Entropy of a five-state model with exclusions on the square lattice

Each site of the infinite square lattice is in one of the states a, b, c, d, e. Nearest neighbours may not form the pairs ae, bb, cc, ce, dd or de, in either order. All allowed configurations have weight 1. Bound κ = lim Z^(1/N), where Z sums these weights on a rectangle of N sites with free boundaries. The entropy per site is ln κ.

Bounds are rounded outwards (lower ones down, upper ones up), and the gaps between them come from the printed numbers.

Let λₙ and μₙ be the growth factors of Z per row on an open strip and on a cylinder, with rows of n sites. Building Z column by column instead uses a matrix S that is symmetric, because the weights are mirror symmetric. Rayleigh's principle for S, with half of a strip as trial vector, gives κ^(n−m) ≥ λₙ/λₘ for odd m < n, and tr Sⁿ gives κⁿ ≤ μₙ for even n (Calkin–Wilf).

Each growth factor is the top eigenvalue of a transfer matrix T. Rows equivalent under spatial symmetry or exchanging c with d form one class. Entry (i, j) sums the weights of all rows of class j that can follow one of class i. Rows that are forbidden, or that nothing can follow, are left out.

Strip of 1, on a, b, c, e: T = [1 1 2 0; 1 0 2 1; 1 1 1 0; 0 1 0 1] has the characteristic factor x⁴ − 3x³ − 3x² + 5x + 2, so λ₁ ≈ 3.3989.
Strip of 2, on aa, ab, ac, bc, be, cd, ee: T = [1 2 4 4 0 2 0; 1 1 4 2 1 2 0; 1 2 3 3 0 1 0; 1 1 3 2 1 1 0; 0 1 0 2 1 0 1; 1 2 2 2 0 1 0; 0 0 0 0 2 0 1] maps (206, 166, 162, 136, 52, 131, 12) to (1992, 1606, 1563, 1313, 502, 1265, 116), so 1563/162 ≤ λ₂ ≤ 1606/166. Numerically, λ₂ ≈ 9.6582. Closing it changes nothing, so μ₂ = λ₂.
Cylinder of 3, on aaa, aab, aac, abc, acd, bcd, bee, eee: T = [1 3 6 12 6 6 0 0; 1 2 6 8 6 4 0 0; 1 3 5 10 4 4 0 0; 1 2 5 7 4 3 0 0; 1 3 4 8 3 3 0 0; 1 2 4 6 3 2 0 0; 0 0 0 0 0 0 2 1; 0 0 0 0 0 0 3 1] has the characteristic factor x⁴ − 22x³ − 35x² − 2x + 1, so μ₃ ≈ 23.493.

Each eigenvalue lies between a Rayleigh quotient and the largest ratio (Tv)ᵢ/vᵢ of a positive vector (Collatz–Wielandt), and what follows uses those enclosures unrounded, or the exact values. The table takes the best m, and gives the least gap so far in ln κ over the entropy, Δ ≈ 1.07 per site. The time at n = 5 includes finding μ₅.
n | m | κ ≥ | κ ≤ | gap/Δ | time
2 | 1 | 2.8415 | 3.1078 | 8.4% | <0.01 s
3 | 1 | 2.8734 | – | 7.3% | <0.01 s
4 | 3 | 2.9082 | 2.9200 | 0.38% | 0.01 s
5 | 3 | 2.9084 | – | 0.37% | 0.05 s
6 | 5 | 2.9087 | 2.9099 | 0.039% | 0.4 s
7 | 5 | 2.9087 | – | 0.039% | 0.4 s
8 | 7 | 2.90875 | 2.90890 | 0.0048% | 18 s

Parity matters here: μ₃^(1/3) = 2.864 is below κ. The trial vector may also weight the states a, b, c, d, e along each side of the strip: (5, 4, 4, 4, 2) lifts √(λ₃/λ₁) from 2.8734 to 2.9077, and (5, 4, 4, 4, 2) lifts √(λ₅/λ₃) from 2.90849 to 2.90875.

Altogether 1.067723 ≤ ln κ ≤ 1.067776. With activities exp(∓0.02) for state a, μ₈ gives κ ≤ 2.88397 and κ ≤ 2.93428. By convexity, with κ ≥ 2.90875, its share ρ of the sites obeys 0.4277 ≤ ρ ≤ 0.4370.